Diamagnetism and the Landau bound combined

(a) A particle in the plane has H = Π² + V, where Π = p − A and ħ = 2m = 1. The field curl A is B = 3r/4 + 6, and V = r⁴/2. Enclose its lowest energy E₀ over all angular momenta.
(b) As in (a), with B = 9r/2 + 6.

Bounds are rounded outwards (lower ones down, upper ones up). Gaps and percentages come from the rounded numbers as printed.

(a) As [Π₁, Π₂] = iB, Π² − B is a square. By the diamagnetic inequality also Π² ≥ div W − W² for any radial field W, with div W = W′ + W/r. Mixing them in shares θ and 1 − θ gives H ≥ U = V + θB + (1 − θ)(div W − W²).

θ = 1 has U = r⁴/2 + 3r/4 + 6, and so E₀ ≥ 6.

θ = 0 with W = r has
  U = r⁴/2 + (2 − r²) = r⁴/2 − r² + 2
  U − 3/2 = r⁴/2 − r² + 1/2 = (1/2)(r² − 1)² ≥ 0
so E₀ ≥ 3/2 = 1.5.

θ = 9/10 with W = 11r/4 + 1/4 has
  U = r⁴/2 + (9/10)(3r/4 + 6) + (1/10)(−121r²/16 − 11r/8 + 87/16 + 1/(4r)) = r⁴/2 − 121r²/160 + 43r/80 + 951/160 + 1/(40r)
  r(U − 61/10) = r⁵/2 − 121r³/160 + 43r²/80 − 5r/32 + 1/40 = (r − 3/5)²[(r − 1/4)²(r/2 + 3/5) + r²/4 + 21r/400 + 143/14000] + (1/70)(r − 37/50)² ≥ 0
so E₀ ≥ 61/10 = 6.1.

Upper bound. Take A azimuthal, of size r²/4 + 3r. Radial states see the potential 9r⁴/16 + 3r³/2 + 9r². The state ψ = e^(−a²r²/2) has ⟨rⁿ⁺²⟩/⟨rⁿ⟩ = (n + 2)/(2a²) and ⟨r⟩ = √π/(2a), and kinetic energy a². So ⟨H⟩ = a² + 9/(8a⁴) + 9√π/(8a³) + 9/a², which has a minimum near a = 1.83, and a = 9/5 gives E₀ ≤ 81/25 + 625/5832 + 125√π/648 + 25/9 < 6.467.

So 6.100 ≤ E₀ ≤ 6.467, a gap of 5.8% of ⟨Π²⟩ (6.37). Numerically (uncertified) E₀ ≈ 6.4603. On the same scale the lower bounds 6.000, 1.500 and 6.100 miss it by 7.2%, 78% and 5.7%, and the upper by 0.11%.

(b) θ = 1 has U = r⁴/2 + 9r/2 + 6, and so E₀ ≥ 6.

θ = 0 with W = r has
  U = r⁴/2 + (2 − r²) = r⁴/2 − r² + 2
  U − 3/2 = r⁴/2 − r² + 1/2 = (1/2)(r² − 1)² ≥ 0
so E₀ ≥ 3/2 = 1.5.

θ = 9/10 with W = 5r + 1 has
  U = r⁴/2 + (9/10)(9r/2 + 6) + (1/10)(−25r² − 10r + 9 + 1/r) = r⁴/2 − 5r²/2 + 61r/20 + 63/10 + 1/(10r)
  r(U − 73/10) = r⁵/2 − 5r³/2 + 61r²/20 − r + 1/10 = (r − 6/5)²[(r − 1/4)²(r/2 + 3311/4968) + (507/736)(r − 47/234)²] + 409r⁴/4320 + 31r³/2700 ≥ 0
so E₀ ≥ 73/10 = 7.3.

Upper bound. Take A azimuthal, of size 3r²/2 + 3r. Radial states see the potential 11r⁴/4 + 9r³ + 9r². The state ψ = e^(−a²r²/2) has ⟨rⁿ⁺²⟩/⟨rⁿ⟩ = (n + 2)/(2a²) and ⟨r⟩ = √π/(2a), and kinetic energy a². So ⟨H⟩ = a² + 11/(2a⁴) + 27√π/(4a³) + 9/a², which has a minimum near a = 2.11, and a = 13/6 gives E₀ ≤ 169/36 + 7128/28561 + 1458√π/2197 + 324/169 < 8.04.

So 7.30 ≤ E₀ ≤ 8.04, a gap of 9.3% of ⟨Π²⟩ (7.96). Numerically (uncertified) E₀ ≈ 8.011. On the same scale the lower bounds 6.00, 1.50 and 7.30 miss it by 25%, 82% and 8.9%, and the upper by 0.36%.